4-state Potts model on the ruby lattice, with J₁, J₂, J₃, J₄ and J₅

The infinite ruby lattice has sites (−1,−1), (2,−1), (1,1), (3,1), (−1,2), (1,3), repeated with periods (5,0) and (0,5), with metric R² = x² + xy + y². Each site has one of 4 colours s, and H = Σ J δ(sᵢ, sⱼ), counting each pair once, with couplings labelled by symmetry class.

class | R² | example | pairs per site
1 | 3 | (2,−1) to (1,1) | 1
2 | 4 | (1,1) to (3,1) | 1
3 | 7 | (4,−1) to (1,1) | 1
4 | 9 | (−2,1) to (1,1) | 1
5 | 12 | (−1,−1) to (1,1) | 1/2

Bound the ground-state energy per site, E₀, for (J₁, J₂, J₃, J₄, J₅) = (2, −1, −2, 1, 2), (−5, 2, 1, 1, 1), (3, 2, 1, 3, 1) and (4, 3, 2, 1, 2).

With spatial averages P = ⟨δ(sᵢ, sⱼ)⟩, the energy per site is E = J₁P₁ + J₂P₂ + J₃P₃ + J₄P₄ + (1/2)J₅P₅. An inequality that holds in every state of a small cluster can be averaged over all the cluster's symmetry images. That makes it a linear constraint on these moments in any configuration, periodic or not. Below, a, b, c, … are the values on a cluster's sites, in order, and brackets give the classes of their pairs. Each step adds a constraint that the last optimum violates, and minimizes E again. The steps were picked from a wider search, with the final certificate known.

For (2, −1, −2, 1, 2), E = 2P₁ − P₂ − 2P₃ + P₄ + P₅. Term by term, E ≥ −3 at the moments (P₁, P₂, P₃, P₄, P₅) = (0, 1, 1, 0, 0).
On the right triangle a (2,−1), b (1,1), c (3,1) [ab in class 1; bc in 2; ac in 3], weights 1, 1, −1 give ⟨Σ N²⟩ = 3 + 2P₁ − 2P₂ − 2P₃ ≥ 1, or L₁ = 1 + P₁ − P₂ − P₃ ≥ 0. Here N is the total weight of the sites of one colour, and 4 integers with a given sum have the least Σ N² when as equal as possible. It was −1 at the last optimum; now linear programming gives E ≥ −2 at (0, 0, 1, 0, 0).
On the 5-site cluster a (1,−2), b (2,−1), c (−2,1), d (1,1), e (−1,2) [ab, bd, ce, de in 1; ac, ad, be, cd in 4; ae, bc in 5], unit weights give ⟨Σ N²⟩ = 5 + 8P₁ + 8P₄ + 4P₅ ≥ 4+1+1+1, or L₂ = −1 + 4P₁ + 4P₄ + 2P₅ ≥ 0. It was −1; now E ≥ −7/4 at (0, 0, 1, 1/4, 0).
On the regular hexagon a (1,−2), b (−1,−1), c (2,−1), d (−2,1), e (1,1), f (−1,2) [ab, ac, bd, ce, df, ef in 1; ad, ae, bc, bf, cf, de in 4; af, be, cd in 5], unit weights give ⟨Σ N²⟩ = 6 + 12P₁ + 12P₄ + 6P₅ ≥ 4+4+1+1, or L₃ = −2 + 6P₁ + 6P₄ + 3P₅ ≥ 0. It was −1/2; now E ≥ −5/3 at (0, 0, 1, 1/3, 0).
The certificate is E + 5/3 = L₁ + (1/6)L₃ + (1 − P₃) + (1/2)P₅, in which no term is negative. From above, a search of periodic cells suggests colour 1 at (4,−1), (1,1), (−1,4), (6,6); colour 2 at (2,−1), (3,1), (2,4), (3,6); colour 3 at (−3,−1), (−2,1), (−1,2), (4,2), (1,3), (6,3), (−3,4), (−2,6); otherwise colour 4, with periods (10,0), (0,10) (24-site cell). Per cell 4 of 24, 4 of 24, 24 of 24, 4 of 24 and 0 of 12 pairs are alike, and the moments are (1/6, 1/6, 1, 1/6, 0), so E₀ = −5/3.
Relative to the ordering energy (a uniformly random configuration’s energy minus this one’s), 1/4 + 5/3 = 23/12, the gap went 70%, 17%, 4.3%, 0, and dropping one constraint reopens it to 52% (L₁) or 4.3% (L₃). The simpler choice of colour 1 at (−1,2), (1,3); colour 2 at (−1,−3), (1,−2); colour 3 at (−1,−1), (1,1), (−1,4), (1,6); otherwise colour 4, with periods (5,0), (−5,10) (12-site cell) has moments (0, 0, 1, 0, 2/3), so the certificate's nonzero term is P₅ = 2/3, and it lies (1/2)·(2/3) = 1/3 above the lower bound.

For (−5, 2, 1, 1, 1), E = −5P₁ + 2P₂ + P₃ + P₄ + (1/2)P₅. With L₁ to L₃, E ≥ −5 at (1, 0, 0, 0, 0).
On (−2,1), (1,1), (−1,2) [ac, bc in 1; ab in 4], weights 1, 1, −1 give ⟨Σ N²⟩ = 3 − 4P₁ + 2P₄ ≥ 1, or L₄ = 1 − 2P₁ + P₄ ≥ 0. It was −1; now E ≥ −4 at (1, 0, 0, 1, 0).
On (2,−1), (−2,1), (1,1) [ac in 1; bc in 4; ab in 5], weights 1, 1, −1 give ⟨Σ N²⟩ = 3 − 2P₁ − 2P₄ + 2P₅ ≥ 1, or L₅ = 1 − P₁ − P₄ + P₅ ≥ 0. It was −1; now E ≥ −7/2 at (1, 0, 0, 1, 1).
The certificate is E + 7/2 = (3/2)L₄ + (1/2)L₅ + (3/2)(1 − P₁) + 2P₂ + P₃. Take colour 1 where x − y ≡ 0 mod 3; colour 2 for 2; otherwise colour 3 (18-site cell). Per cell 18 of 18, 0 of 18, 0 of 18, 18 of 18 and 9 of 9 pairs are alike, which matches the optimum, so E₀ = −7/2.
Relative to the ordering energy, −1/8 + 7/2 = 27/8, the gap went 44%, 15%, 0, and dropping one constraint reopens it to 44% (L₄) or 15% (L₅). For general couplings the multipliers are (2J₄ + J₅)/2 on L₄, J₅/2 on L₅, (−2J₁ − 4J₄ − 3J₅)/2 on (1 − P₁), J₂ on P₂ and J₃ on P₃. Varying J₃ alone, the proof holds for J₃ ≥ 0.

For (3, 2, 1, 3, 1), E = 3P₁ + 2P₂ + P₃ + 3P₄ + (1/2)P₅. With L₁ to L₅, E ≥ 1/3 at (0, 0, 0, 0, 2/3).
The certificate is E − 1/3 = (1/6)L₃ + 2P₁ + 2P₂ + P₃ + 2P₄. Take colour 1 at (1,−7), (1,1), (8,1), (4,2), (−3,4), (1,6); colour 2 at (2,−1), (−2,1), (6,1), (−6,2), (1,3), (1,11); colour 3 at (2,−6), (4,−3), (−1,−1), (3,1), (−1,4), (1,8); otherwise colour 4, with periods (5,5), (10,−10) (24-site cell). Per cell 0 of 24, 0 of 24, 0 of 24, 0 of 24 and 8 of 12 pairs are alike, which matches the optimum, so E₀ = 1/3.
Relative to the ordering energy, 19/8 − 1/3 = 49/24, dropping one constraint reopens the gap to 4.1% (L₃). For general couplings the multipliers are J₅/6 on L₃, J₁ − J₅ on P₁, J₂ on P₂, J₃ on P₃ and J₄ − J₅ on P₄. Varying J₂ alone, the proof holds for J₂ ≥ 0. Below 0 the structure is beaten by colour 1 where 9x − y ≡ 1, 3, 17, 19 mod 20; colour 2 for 12, 14, 16, 18; colour 3 for 2, 4, 6, 8; otherwise colour 4 (24-site cell), with moments (0, 1, 0, 0, 2/3).

For (4, 3, 2, 1, 2), E = 4P₁ + 3P₂ + 2P₃ + P₄ + P₅. With L₁ to L₅, E ≥ 1/3 at (0, 0, 0, 1/3, 0).
The certificate is E − 1/3 = (1/6)L₃ + 3P₁ + 3P₂ + 2P₃ + (1/2)P₅. Take colour 1 at (1,−2), (1,1), (2,4); colour 2 at (−1,−3), (3,1), (−1,4); colour 3 at (2,−1), (−1,2), (1,6); otherwise colour 4, with periods (5,0), (−5,10) (12-site cell). Per cell 0 of 12, 0 of 12, 0 of 12, 4 of 12 and 0 of 6 pairs are alike, which matches the optimum, so E₀ = 1/3.
Relative to the ordering energy, 11/4 − 1/3 = 29/12, dropping one constraint reopens the gap to 3.4% (L₃). As P₄ = 1/3 + (1/6)L₃ − P₁ − (1/2)P₅, any configuration within ε of E₀ has 1/3 − ε ≤ P₄ ≤ 1/3 + ε.

The searches whose results were kept took 0.02 s, with candidate clusters and inequalities already listed.